Sums of squares for the cluster–Ising chain in a field

Each site n ∈ ℤ has a spin ½, with Pauli matrices Xₙ, Yₙ, Zₙ, and

H = Σₙ [−XₙZₙ₊₁Xₙ₊₂ − XₙXₙ₊₁ − 0.25 Zₙ].

Bound the ground-state energy per site, e, by writing H as a constant plus squares.

Bounds are rounded outwards (lower ones down, upper ones up). Gaps come from the printed numbers.

Term by term, e ≥ −2.25. Anticommuting terms do better: (−X₁Z₂X₃ − X₁X₂ − 0.25Z₁)² = 2.0625, so e ≥ −√2.0625 ≥ −1.437.

A square A†A has a nonnegative mean, and a Pauli string's lies in [−1, 1]. Write ≃ for equality once summed over translates.
A = 10 − 5X₂X₃ − 2iY₃X₄ − 4X₂X₄ − 6X₁Z₂X₃ − 2X₂X₃Z₄ has A†A = 185 + 20Z₄ − 100X₂X₃ + 40X₃X₄ − 80X₂X₄ − 120X₁Z₂X₃ − 40X₂X₃Z₄ − 20X₂Z₃X₄ − 24X₁Z₂Z₃X₄ ≃ 185 + 20Z₁ − 60X₁X₂ − 80X₁X₃ − 40X₁X₂Z₃ − 140X₁Z₂X₃ − 24X₁Z₂Z₃X₄.
B = 9 − 2Z₃ − 3X₁X₂ − iY₁X₂ − 4X₂X₃ − 6X₁Z₂X₃ + iY₂Z₃X₄ has B†B = 148 − 6Z₁ − 36Z₃ − 54X₁X₂ − 72X₂X₃ + 24X₁X₃ + 12X₁X₂Z₃ − 108X₁Z₂X₃ + 6X₁Z₂Z₃X₄ ≃ 148 − 42Z₁ − 126X₁X₂ + 24X₁X₃ + 12X₁X₂Z₃ − 108X₁Z₂X₃ + 6X₁Z₂Z₃X₄.
The summand of H is then ≃ 0.00187 A†A + 0.0068 B†B − 1.35235 − 0.0018 Z₁ − 0.031 X₁X₂ − 0.0136 X₁X₃ − 0.0068 X₁X₂Z₃ − 0.0038 X₁Z₂X₃ + 0.00408 X₁Z₂Z₃X₄, so e ≥ −1.41343, after subtracting the sizes of the leftover strings.

Matrix-product states of bond dimension χ give e ≤ −1.3481 (χ = 2) and −1.3482 (χ = 4 to 32). From its unrounded means, the best has ⟨A†A⟩ = 3.9 and ⟨B†B⟩ = 4.96. With their weights these contribute 0.0073 + 0.0337 = 0.0410 to its excess of about 0.0652 over −1.41343, and the leftover strings the rest. The best product state found has −1.2761, which puts the correlation energy at about 0.0721. Gaps to −1.3482 below are fractions of that.

A semidefinite program finds the best squares built from all strings, of limited length, in a window of sites, with leftover terms of H bounded by their size:

most factors | most sites spanned | window | strings | e ≥ | gap | time
1 | 1 | 4 | 13 | −2.022 | 935% | 0.02 s
1 | 1 | 12 | 37 | −2.020 | 932% | 0.03 s
2 | 2 | 4 | 40 | −1.385 | 51% | 0.02 s
2 | 2 | 10 | 112 | −1.366 | 25% | 0.1 s
2 | 3 | 6 | 100 | −1.362 | 19% | 0.1 s
3 | 3 | 4 | 112 | −1.385 | 51% | 0.08 s
3 | 3 | 6 | 208 | −1.361 | 18% | 0.6 s
2 | 3 | 10 | 184 | −1.3580 | 14% | 0.5 s
3 | 3 | 8 | 304 | −1.3539 | 7.9% | 4 s
3 | 4 | 6 | 397 | −1.361 | 18% | 3 s

So −1.3539 ≤ e ≤ −1.3482. The lower bound comes from the row (3, 3, 8), by a separate certificate that is not printed. The row (2, 3, 10) falls from −1.3580 to −1.362 when the squares may not use YₙXₙ₊₁ anywhere, −1.362 without XₙYₙ₊₁, −1.361 without YₙYₙ₊₁, −1.360 without XₙXₙ₊₁, −1.359 without ZₙZₙ₊₁, −1.359 without Zₙ, −1.359 without the identity and −1.35821 without Xₙ. Other strings, which it uses no more than these, were not tested.

uncertified mean | best row's optimum | trial state
XₙZₙ₊₁Xₙ₊₂ | 0.576 | 0.548
XₙXₙ₊₁ | 0.693 | 0.713
Zₙ | 0.339 | 0.351
XₙXₙ₊₂ | 0.676 | 0.700
XₙXₙ₊₁Zₙ₊₂ | 0.336 | 0.349
XₙZₙ₊₁Zₙ₊₂Xₙ₊₃ | −0.094 | −0.053